Ground-state phase diagram of the 3-state Potts model on the Lieb lattice

The infinite Lieb lattice consists of the integer points (x, y) with no odd coordinate (type A) or one (type B), with metric R² = x² + y². Each site has one of 3 colours s, and H = Σ J δ(sᵢ, sⱼ), counting each pair once, with couplings labelled by symmetry class.

class | R² | example | pairs per site
1 | 1 | (0,0) to (1,0), A–B | 4/3
2 | 2 | (1,0) to (0,1), B–B | 4/3
3″ | 4 | (0,1) to (2,1), B–B, no site at its midpoint | 2/3

Bound the ground-state energy per site, E₀, for all real J₁, J₂ and J₃″.

With spatial averages P = ⟨δ(sᵢ, sⱼ)⟩, the energy per site is E = (4/3)J₁P₁ + (4/3)J₂P₂ + (2/3)J₃″P₃″. An inequality that holds in every state of a small cluster can be averaged over all the cluster's symmetry images. That makes it a linear constraint on these moments in any configuration, periodic or not. Below, a, b, c, … are the values on a cluster's sites, in order, and brackets give the classes of their pairs.

On the right triangle a (0,0), b (1,0), c (0,1) [ab, ac in class 1; bc in 2], weights −1, 1, 1 give ⟨Σ N²⟩ = 3 − 4P₁ + 2P₂ ≥ 1, or L₁ = 1 − 2P₁ + P₂ ≥ 0. Here N is the total weight of the sites of one colour, and 3 integers with a given sum have the least Σ N² when as equal as possible.
On the right triangle a (1,0), b (0,1), c (2,1) [ab, ac in 2; bc in 3″], weights −1, 1, 1 give ⟨Σ N²⟩ = 3 − 4P₂ + 2P₃″ ≥ 1, or L₂ = 1 − 2P₂ + P₃″ ≥ 0.
On the square a (1,0), b (0,1), c (2,1), d (1,2) [ab, ac, bd, cd in 2; ad, bc in 3″], unit weights give ⟨Σ N²⟩ = 4 + 8P₂ + 4P₃″ ≥ 4+1+1, or L₃ = −1 + 4P₂ + 2P₃″ ≥ 0.

These, with the obvious P₁ ≥ 0, P₂ ≥ 0, P₃″ ≥ 0 and 1 − P₃″ ≥ 0, enclose a polytope with 10 vertices. As E is linear, its least value at a vertex bounds E₀ from below.

vertex | k with Lₖ = 0 | P₁ | P₂ | P₃″ | E
I | 1, 2 | 1 | 1 | 1 | (4J₁ + 4J₂ + 2J₃″)/3
II | 1 | 1/2 | 0 | 1 | (2J₁ + 2J₃″)/3
III | 2 | 0 | 1 | 1 | (4J₂ + 2J₃″)/3
IV | – | 0 | 0 | 1 | 2J₃″/3
V | 1, 3 | 1/2 | 0 | 1/2 | (2J₁ + J₃″)/3
VI | 2 | 0 | 1/2 | 0 | 2J₂/3
VII | 3 | 0 | 0 | 1/2 | J₃″/3
VIII | 1, 2 | 3/4 | 1/2 | 0 | (3J₁ + 2J₂)/3
IX | 1, 3 | 5/8 | 1/4 | 0 | (5J₁ + 2J₂)/6
X | 3 | 0 | 1/4 | 0 | J₂/3

Periodic structures realize these:
I: colour 1 everywhere.
II: colour 1 where x ≡ 1 mod 2; otherwise colour 2 (3-site cell).
III: colour 1 on type A and colour 2 on type B.
IV: colour 1 at (1,0); colour 2 at (0,0); otherwise colour 3, with periods (2,0), (0,2) (3-site cell).
V: colour 1 at (0,1); colour 2 at (0,3); otherwise colour 3, with periods (2,2), (2,−2) (6-site √2×√2 cell).
VI: colour 1 where x − y ≡ 1 mod 4; colour 2 for 3; otherwise colour 3 (6-site √2×√2 cell).
VII: colour 1 where 2x + y ≡ 0 mod 4; colour 2 for 2; otherwise colour 3 (6-site cell).
VIII: colour 1 at (0,0), (1,0), (3,0), (0,1), (0,3); otherwise colour 2, with periods (4,0), (0,4) (12-site 2×2 cell).
IX: colour 1 at (1,0), (3,2); colour 2 at (0,0), (0,1), (0,2), (1,2), (0,3); otherwise colour 3, with periods (4,0), (0,4) (12-site 2×2 cell).
X: colour 1 at (0,0), (2,1), (3,2), (2,3); colour 2 at (2,0), (0,1), (1,2), (0,3); otherwise colour 3, with periods (4,0), (0,4) (12-site 2×2 cell).

As all 10 are realized, the bound is always exact. A realized vertex is a ground state wherever no adjacent vertex (in brackets) is lower, for example:
IV: J₁ ≥ 0 (II), J₂ ≥ 0 (III), J₃″ ≤ 0 (VII).
V: J₃″ ≥ 0 (II), J₁ ≤ 0 (VII), J₁ + 2J₂ ≥ 2J₃″ (IX).
VI: J₂ + J₃″ ≥ 0 (III), J₁ ≥ 0 (VIII), J₂ ≤ 0 (X).
VII: J₃″ ≥ 0 (IV), J₁ ≥ 0 (V), J₂ ≥ J₃″ (X).
VIII: J₁ + 2J₂ + 2J₃″ ≥ 0 (I), J₁ ≤ 0 (VI), J₁ + 2J₂ ≤ 0 (IX).
IX: 2J₃″ ≥ J₁ + 2J₂ (V), J₁ + 2J₂ ≥ 0 (VIII), J₁ ≤ 0 (X).
X: J₂ ≥ 0 (VI), J₃″ ≥ J₂ (VII), J₁ ≥ 0 (IX).

The last table starts from the box in which each moment has its own range, and admits the Lₖ by cluster size. It counts the region's vertices and those that a structure realizes. The searches whose results were kept took 0.2 s.

inequalities | vertices | realized | relative volume
none | 8 | 3 | 2.05
up to 3 sites | 8 | 6 | 1.07
up to 4 sites | 10 | 10 | 1.00